The spin of six strongly repelling electrons on a seven-site cluster with 14 bonds

The seven sites have one orbital each, and the 14 bonds are 1–2–…–7, 1–7, 2–4, 2–6, 3–6, 3–7, 4–6, 4–7 and 5–7. The Hamiltonian is H = −t Σ hᵢⱼ + U Σ nᵢ↑nᵢ↓, where hᵢⱼ = Σσ (c†ᵢσ cⱼσ + h.c.) hops along a bond. Here t = −1, so energies are in units of |t|.

This finite Hubbard model holds six electrons, and E(S) is its lowest energy with total spin S. Which spin does the ground state have at large U, and from which U on can that be proved?

Each U that suffices for the proof is rounded up, as are bounds marked ≤, and any U up to which a trial state wins is rounded down. Ratios and percentages come from the printed numbers.

The one-electron levels are −2.28047, −1.66430, −1, −0.44358, 0.36210, 0.77099 and 4.25526. The fully polarized state fills the lowest six, for an energy of −4.2553 at any U. There is one hole, and the product of the matrix elements −t is positive around every loop, so Nagaoka's theorem puts that state among the lowest at U = ∞. Let T be the hopping, P project on states with no doubly occupied site, and Q = 1 − P. At U = ∞ only PTP is left.

S | multiplets in P | in Q | lowest of T | lowest of PTP
0 | 35 | 455 | −9.8895 | −3.46889
1 | 63 | 525 | −9.3331 | −3.91037
2 | 35 | 105 | −7.3067 | −4.18113
3 | 7 | 0 | −4.2553 | −4.25526

The septet wins at U = ∞, and since that state feels no repulsion, its energy E* ≈ −4.25526 is an upper bound at every U. For another spin, let γ be the height of PTP above E*, and κ the depth of T below E*, so that Q(H − E*)Q ≥ U − κ. With B = QTP, the Schur complement shows that this spin lies above E* once U > κ + ‖B(PTP − E*)⁻¹B†‖, and more crudely once U > κ + ‖B‖²/γ. For S = 2 the crude value is about 3.0514 + 17.571/0.07413. Keeping all of QHQ gives the exact U at which the spin passes E*. Each value is rounded up and verified (0.6 s in all), and covers every larger U.

S | κ | γ | ‖B‖² | U that suffices: crude | with the resolvent | with all of QHQ
0 | 5.6342 | 0.78637 | 27.404 | 40.5 | 21.6 | 14.5
1 | 5.0778 | 0.34489 | 24.634 | 76.6 | 31.6 | 25.3
2 | 3.0514 | 0.07413 | 17.571 | 241 | 62.6 | 58.6

So the ground state is a septet for every U ≥ 58.6. The crude test asks for 4.1 times that, and the resolvent for 1.07 times. Trial states show where full polarization fails. Moving the top electron to the lowest orbital with its spin reversed gains 3.0515, and costs U times the double occupancy Σ⟨nᵢ↑⟩⟨nᵢ↓⟩ = 0.6858×0.2259 + 0.5598×0.2868 + 0.8127×0.0696 + 2×0.7750×0.0582 + 0.5943×0.0008 + 0.7974×0.3006 ≈ 0.702. A Gutzwiller factor g on the doubly occupied amplitudes trades one for the other.

g | ⟨T⟩ − E* ≤ | double occupancy ≤ | beats E* for U <
1 | −3.0514 | 0.70234 | 4.34
0.7 | −2.8730 | 0.53621 | 5.35
0.5 | −2.3794 | 0.37102 | 6.41
0.3 | −1.3240 | 0.17516 | 7.55
0.2 | −0.5520 | 0.08624 | 6.40
0.1 | 0.3307 | 0.02306 | never

The best state with one reversed spin beats E* up to U = 58.5. The threshold for full polarization therefore lies between 58.5 and 58.6. The table's best Gutzwiller state gets to 13% of the latter. Uncertified values of E(S) − E*, for the spins that depend on U, are:

U | S = 0 | S = 1 | S = 2
2 | −3.122 | −3.141 | −1.867
5 | −1.457 | −1.504 | −0.925
10 | −0.371 | −0.571 | −0.408
20 | 0.222 | −0.095 | −0.153
50 | 0.563 | 0.175 | −0.013
100 | 0.675 | 0.261 | 0.031
200 | 0.731 | 0.303 | 0.053

Other electron numbers N < 7 go the same way.

N | E* | other S | κ | γ | ‖B‖² | U with the resolvent | with all of QHQ
2 | −3.9448 (S = 1) | 0 | 0.6161 | 0.3178 | 17.56 | 9.64 | 5.08
3 | −4.9529 (S = 1/2) | 3/2 | −0.0081 | 0.0081 | 0.00 | 0 | 0
4 | −5.6349 (S = 1) | 0 | 2.2546 | 0.1013 | 23.97 | 67.9 | 62.8
4 | the same | 2 | −0.2466 | 0.2466 | 0.00 | 0 | 0
5 | −5.4060 (S = 3/2) | 1/2 | 3.4835 | 0.2220 | 24.95 | 42.9 | 37.4
5 | the same | 5/2 | −0.3798 | 0.3798 | 0.00 | 0 | 0